A Landau-level droplet of six bosons at L = 11 with Gaussian repulsion: bounds from smaller clusters

Six bosons in the plane are restricted to one Landau level, with orbitals of angular momentum 0, 1, 2, … and total angular momentum L = 11, which leaves 44 states. A pair of relative angular momentum m (even) has the energy V_m = (3/4)^m, as for a Gaussian potential in the lowest level. Bound the least interaction energy E.

Bounds are rounded outwards (lower ones down, upper ones up), the certificate's constant down, and the first term of each S(x) up. Gaps come from the printed numbers.

The energy is Σ V_m n_m, where n_m ≥ 0 is the mean number of pairs with that m, so conditions on the n_m bound it from below. The m of the 15 pairs sum to 6/2 times the part of L that isn't in the centre of mass, so Σ m n_m ≤ 6·11/2 = 33, a mean m ≤ 11/5. The optimum, on the convex hull of V_m, is n₂ = 13.5 and n₄ = 1.5, with V₂ = 9/16 and V₄ = 81/256, so E ≥ 13.5·(9/16) + 1.5·(81/256) → 8.06.

The guiding-centre structure factor at wave number √x is a mean square. Averaged over directions, that says S(x) = 3 exp(x/2) + Σ n_m L_m(x) ≥ 0, with Laguerre's L_m. With the first term rounded up, that optimum has S(1.5) ≈ 6.36 + 13.5·(−0.875) + 1.5·(−0.289) ≈ −5.9. Imposing it at 19 points up to x = 5 gives 8.54, at n₀ ≈ 2.50, n₂ ≈ 8.51 and n₄ ≈ 4.00 (rounded afterwards). The rounded certificate is V_m ≥ 0.8936 − 0.13 m + 0.105 L_m(1.2) for m = 0, 2, …, 10, so E ≥ 15·0.8936 − 0.13·33 − 0.105·5.47 ≥ 8.53. The unrounded certificate, which isn't printed, proves the stronger 8.54.

Clusters give another bound. Let e_k(M) be the least energy of k particles with angular momentum M. Any k of the six have the same energy per pair as the whole, and a mean internal M ≤ 11(k − 1)/5, so the lower convex hull of e_k over all M ≤ 11 bounds that energy. Only M near the mean are listed, but the hull also takes in the others, bounded by diagonalization or by the hull for k − 1.
k = 3, mean M ≤ 22/5: for M = 0 to 9, e₃ ≥ 3, 3, 2.3437, 2.0156, 1.9028, 1.6823, 1.3439, 1.3439, 1.166, 0.9005. The one internal state at M = 3 has (3 V₀ + 9 V₂)/4. The hull rests on M = 3 and 6, so E ≥ (15/3)·[(8/15)·2.0156 + (7/15)·1.3439] ≥ 8.51.
k = 4, mean M ≤ 33/5: for M = 2 to 11, e₄ ≥ 5.1249, 4.6874, 4.2499, 4.1953, 3.6659, 3.4028, 3.0797, 2.9514, 2.7458, 2.5475. The hull rests on M = 4 and 8, so E ≥ (15/6)·[(7/20)·4.2499 + (13/20)·3.0797] ≥ 8.72.
k = 5, mean M ≤ 44/5: for M = 4 to 11, e₅ ≥ 7.8124, 7.2656, 6.9985, 6.6182, 6.1297, 5.844, 5.4382, 5.2752. The hull rests on M = 8 and 10, so E ≥ (15/10)·[(3/5)·6.1297 + (2/5)·5.4382] ≥ 8.77.

From above, the best single configuration, in the orbitals 1⁵ 6¹ (exponents are occupations), has n₀, n₂, …, n₁₀ ≈ 5.55, 7.11, 0.39, 1.95, 0, 0 and, from all its unrounded n_m, E ≤ 10.02. Diagonalization gives 4.31, 5.28, 5.04, 0.35, 0.02, 6×10⁻⁶ and E ≤ 8.94.
bound | largest matrix | E ≥ | gap/8.94 | time
pairs | 1 | 8.06 | 9.8% | –
pairs and S(x) | 1 | 8.54 | 4.5% | 2 ms
k = 3 | 12 | 8.51 | 4.8% | 10 ms
k = 4 | 27 | 8.72 | 2.5% | 10 ms
k = 5 | 37 | 8.77 | 1.9% | 10 ms

For L = 8 to 13, the best of these methods, rerun at each L, put E in [10.10, 10.22], [9.64, 9.73], [9.19, 9.28], [8.77, 8.94], [8.36, 8.43], [8.00, 8.33]. So it falls strictly on reaching L = 9, 10, 11, 12 and 13, where the lowest state can't be a centre-of-mass excitation.